⁴⁰Cl in the s1/2–d3/2–f7/2 shell model with a Gaussian force, spin 0

⁴⁰Cl is modelled as three protons and nine neutrons outside an inert ²⁸Si core, in the finite basis of the orbits 1s1/2, 0d3/2 and 0f7/2 at ε = 0, 1.3 and 3.6 MeV. They interact only through the force v exp(−r₁₂²/b²), for oscillator orbitals of length b, with v = −30, −30, 0 and 0 MeV in triplet-even, singlet-even, triplet-odd and singlet-odd states. Bound E, the lowest of the 1,384 levels with spin I = 0 and either parity.

Bounds are rounded outwards (lower ones down, upper ones up). Gaps come from the printed numbers.

Some diagonal elements of the interaction V, in MeV:
d3/2–d3/2, J = 0…3: −1.65, −1.37, −0.52, −1.97
d3/2–f7/2, J = 2…5: −2.42, −1.31, −0.81, −1.84 (T = 0) and −0.05, −0.33, −0.05, −1.51 (T = 1)
f7/2–f7/2, J = 0…7: −1.98, −1.18, −0.84, −0.87, −0.41, −0.83, −0.28, −1.94
Between J = 0 pairs in s1/2, d3/2, f7/2, V ≈ [−2.44, −0.66, −0.78; −0.66, −1.65, −1.53; −0.78, −1.53, −1.98].

Average over all determinants of protons (s1/2)² (d3/2)¹, neutrons (s1/2)² (d3/2)⁴ (f7/2)³. Pair counts times means of the unrounded V, isospin 0 then 1, are 3·(−2.4413) + 3·(−2.4413) for s1/2–s1/2, 5·(−1.7374) + 15·(−0.5791) for s1/2–d3/2, 3·(−1.3632) + 9·(−0.4544) for s1/2–f7/2, 2.5·(−1.7876) + 7.5·(−0.7080) for d3/2–d3/2, 1.5·(−1.5236) + 13.5·(−0.6148) for d3/2–f7/2 and 3·(−0.4810) for f7/2–f7/2. With Σε = 17.3, this centroid, taken without regard to spin, is −44.71.

H is the sum over 66 pairs of V + (ε₁ + ε₂)/11, whose lowest eigenvalues, with their (J, T), are at least −3.716 (0⁺, 1), −3.099 (1⁺, 0), −2.400 (1⁺, 0), −1.971 (2⁻, 0) and −1.834 (3⁺, 0). So E ≥ 66·(−3.716) ≥ −245.26. By Yang's bound one pair state holds at most 12·18/(2·28) = 27/7 pairs, so filling the multiplets gives E ≥ (81/7)·(−3.716) + (81/7)·(−3.099) + (81/7)·(−2.400) + (135/7)·(−1.971) + 12·(−1.834) ≥ −166.66.

Minimizing ⟨H⟩ over two-body density matrices that obey necessary conditions gives a lower bound. Coupled to good angular momentum, the matrix has 47 entries, with ⟨I²⟩ = 0 and ⟨T²⟩ ≥ 12. D, Q and G require ⟨O†O⟩ ≥ 0 for O = aa, a†a† and a†a, and T1 and T2 require ⟨O†O + OO†⟩ ≥ 0 for a†a†a† and a†a†a, in blocks labelled by the rank, parity and isospin of O. Where a row's optimum clearly violates a block not yet imposed, one is named. The last row gives up isospin averaging, to fix exactly Z = 3 valence protons.
conditions | blocks, largest size | E ≥ | gap | violated eigenvalue | time
D | 18, 4 | −206.63 | 4038% | G(1⁺, 0): −15 | 20 ms
DQ | 36, 4 | −182.78 | 3444% | G(1⁺, 0): −5.0 | 30 ms
DG | 42, 5 | −55.72 | 284% | Q(1⁺, 0): −0.26 | 50 ms
DQG | 60, 5 | −55.07 | 267% | T2(5/2⁻, 1/2): −0.15 | 60 ms
+T1 | 93, 13 | −53.60 | 231% | T2(5/2⁻, 1/2): −0.081 | 0.1 s
+T2 | 132, 38 | −51.32 | 174% | – | 1 s
+sharp Z | 144, 76 | −48.81 | 112% | – | 6 s
From above, diagonalization in the better parity sector (31,370 states, 24 s) gives −44.32. So −48.81 ≤ E ≤ −44.32 MeV, with the lower bound from the +sharp Z row, whose own certificate isn't printed. Gaps to that upper bound are shares of 4.02 MeV, the depth of V's lowest eigenvalue.

In the trial state, the DQG certificate's squares make up its gap of 10.75 MeV (G 61%, D 38%, Q 1%). Of its 24 G blocks, these matter most. Listed, from unrounded values, are the lowest eigenvalue at the DQ optimum, the MeV lost if the block is dropped, its squares' value in the trial state, and the main transitions in its leading square (where that is well determined).
block | eigenvalue | loss | value | transitions
(1⁺, 0) | −5.00 | 5.3 | 1.03 | –
(2⁻, 0) | −2.84 | 3.6 | 0.48 | 91% f7/2→d3/2, 9% d3/2→f7/2
(3⁻, 0) | −2.61 | 2.1 | 0.60 | 58% f7/2→s1/2, 25% f7/2→d3/2, 9% d3/2→f7/2
(3⁺, 0) | −3.88 | 1.9 | 1.79 | 100% f7/2→f7/2
(1⁺, 1) | −1.69 | 1.0 | 0.99 | 50% s1/2→s1/2, 20% f7/2→f7/2, 18% d3/2→d3/2
(4⁻, 0) | −2.61 | 0.97 | 0.16 | 79% f7/2→s1/2, 19% f7/2→d3/2
(5⁻, 0) | −2.28 | 0.66 | 0.30 | 81% f7/2→d3/2, 19% d3/2→f7/2
(5⁺, 0) | −1.28 | 0.37 | 0.30 | 100% f7/2→f7/2

The orbits' occupations (uncertified), and the number of pairs in the fullest J = 0 isotriplet:
optimum | s1/2 | d3/2 | f7/2 | pairs
DQ | 2.00 | 4.00 | 6.00 | 42.00
DQG | 3.23 | 5.63 | 3.15 | 2.80
+T1 | 3.29 | 5.42 | 3.29 | 3.08
+T2 | 3.53 | 5.96 | 2.52 | 2.67
diagonalization | 3.90 | 4.91 | 3.19 | 2.88

The lowest level of each of these spins, with the same H, has these two lower bounds and upper bound:
I | DQG | +T2, proton number fixed exactly | E ≤
0 | −55.07 | −48.81 | −44.32
1 | −55.05 | −48.82 | −46.56
2 | −54.97 | −48.79 | −46.99
3 | −54.86 | −48.68 | −46.96
4 | −54.71 | −48.48 | −47.12
5 | −54.51 | −48.18 | −47.24
6 | −54.28 | −47.79 | −45.87
These figures can't order I = 0, 1, 2, 3, 4 or 6 against I = 5.